Glauber dynamics of a lattice gas on the cubic lattice

Every site of the cubic lattice (each site has 6 neighbours) has a particle (●) or none (○). A configuration's weight has a factor 1/3 per bond with both ends occupied and 1/4 per particle. At rate 1 each site is redrawn given the rest. Bound the generator's least nonzero decay rate Δ, for all large periodic systems whose sides are multiples of 6 cells.

All bounds and ranges are rounded outwards (lower limits down, upper ones up). The percentage width comes from the printed bounds.

Dobrushin's bound. A one-site difference between two coupled copies heals at rate 1. It spreads to a neighbour no faster than its influence, the total variation by which it changes that neighbour's law. So Δ ≥ 1 − Σ influence. Throughout, outside neighbours are treated as independent, even if shared or adjacent, which only adds cases. A site's law, as one neighbour (the partner) changes, with one row for each value of its odds:
other neighbours | odds ●:○ without the partner | P(●) if the partner is ●, ○ | influence (decimals rounded up)
●●●●● | 1:972 | 1/2917, 1/973 | 0.00069
●●●●○ | 1:324 | 1/973, 1/325 | 0.0021
●●●○○ | 1:108 | 1/325, 1/109 | 216/35425
●●○○○ | 1:36 | 1/109, 1/37 | 72/4033
●○○○○ | 1:12 | 1/37, 1/13 | 24/481
○○○○○ | 1:4 | 1/13, 1/5 | 8/65
Here 1 − (6·8/65) gives Δ ≥ 17/65.

Pairs. Minus the generator is a sum H of projectors hₓ = 1 − (conditional average over site x), which commute unless adjacent, so H² ≥ H + Σ{h,h′} over bonds. Also {h,h′} ≥ −c(h + h′), with c the two sites' maximal correlation given the rest. The largest distinct values:
their odds without each other | joint weights | c²
1:4, 1:4 | [[1,12], [12,48]] | 96²/(13·60·13·60) = 64/4225
So the largest c equals the largest influence, and this gains nothing on Dobrushin.

The coefficient of h may depend on the other sites, which h leaves alone. An exact check shows {h,h′} + ah + a′h′ ≥ 0 with these a, listed by the site's odds without its partner, for partner ●, ○:
1:972 → −0.15, 2.74; 1:324 → −0.42, 0.05; 1:108 → 0.13, 0.01; 1:36 → 0.2, 0.02; 1:12 → 0.27, 0.05; 1:4 → 0.38, 0.1
Over its bonds, a site's a add up to −6·0.15 = −0.9 amid ●●●●●●; 2.74 − 5·0.42 = 0.64 amid ●●●●●○; 2·0.05 + 4·0.13 = 0.62 amid ●●●●○○; 3·0.01 + 3·0.2 = 0.63 amid ●●●○○○; 4·0.02 + 2·0.27 = 0.62 amid ●●○○○○; 5·0.05 + 0.38 = 0.63 amid ●○○○○○; 6·0.1 = 0.6 amid ○○○○○○. The largest possible sum is 0.64, so Δ ≥ 0.36.

Clusters. A semidefinite program shares the products in H² among the bonds and the connected sets of k sites, so that each set's Σb{h,h′} + Σah is ≥ 0 for every boundary. Then Δ ≥ 1 − Σa, summed over the sets that contain a site.
k | shapes | boundary cases | Δ ≥ (each a constant) | Δ ≥ (each a depends on the neighbours) | unknowns in the latter | seconds
2 | 1 | 21 | 0.261 | 0.406 | 12 | 0.03
3 | 1 | 126 | 0.304 | 0.425 | 41 | 0.3
4 | 3 | 830 | 0.343 | 0.438 | 95 | 12
Without the positive products of non-neighbours, k = 4 gives 0.417.

Upper bound. Δ ≤ ⟨H²⟩/⟨H⟩ for any test function. Take Σεₓuₓ, with u = 1, 0 on ●, ○ and ε alternating in sign. With dₓ = hₓuₓ, the ratio is 1 + 2Σ_bonds Re(ε*ε′)⟨dd′⟩/Σ_sites |ε|²⟨d²⟩. Each average lies between its extremes over all boundary conditions of a surrounding patch:
patch | ⟨d²⟩ | ⟨dd′⟩ | Δ ≤
12 sites (0.02 s) | 0.081 to 0.155 | 0.0061 to 0.0176 | 0.764
14 sites (0.03 s) | 0.081 to 0.152 | 0.0061 to 0.0174 | 0.760
20 sites (0.7 s) | 0.081 to 0.135 | 0.0061 to 0.0162 | 0.729
Per cell, the last is 1 + (−6·0.0061)/(0.135). So 0.438 ≤ Δ ≤ 0.729, a width of 40% of the upper bound.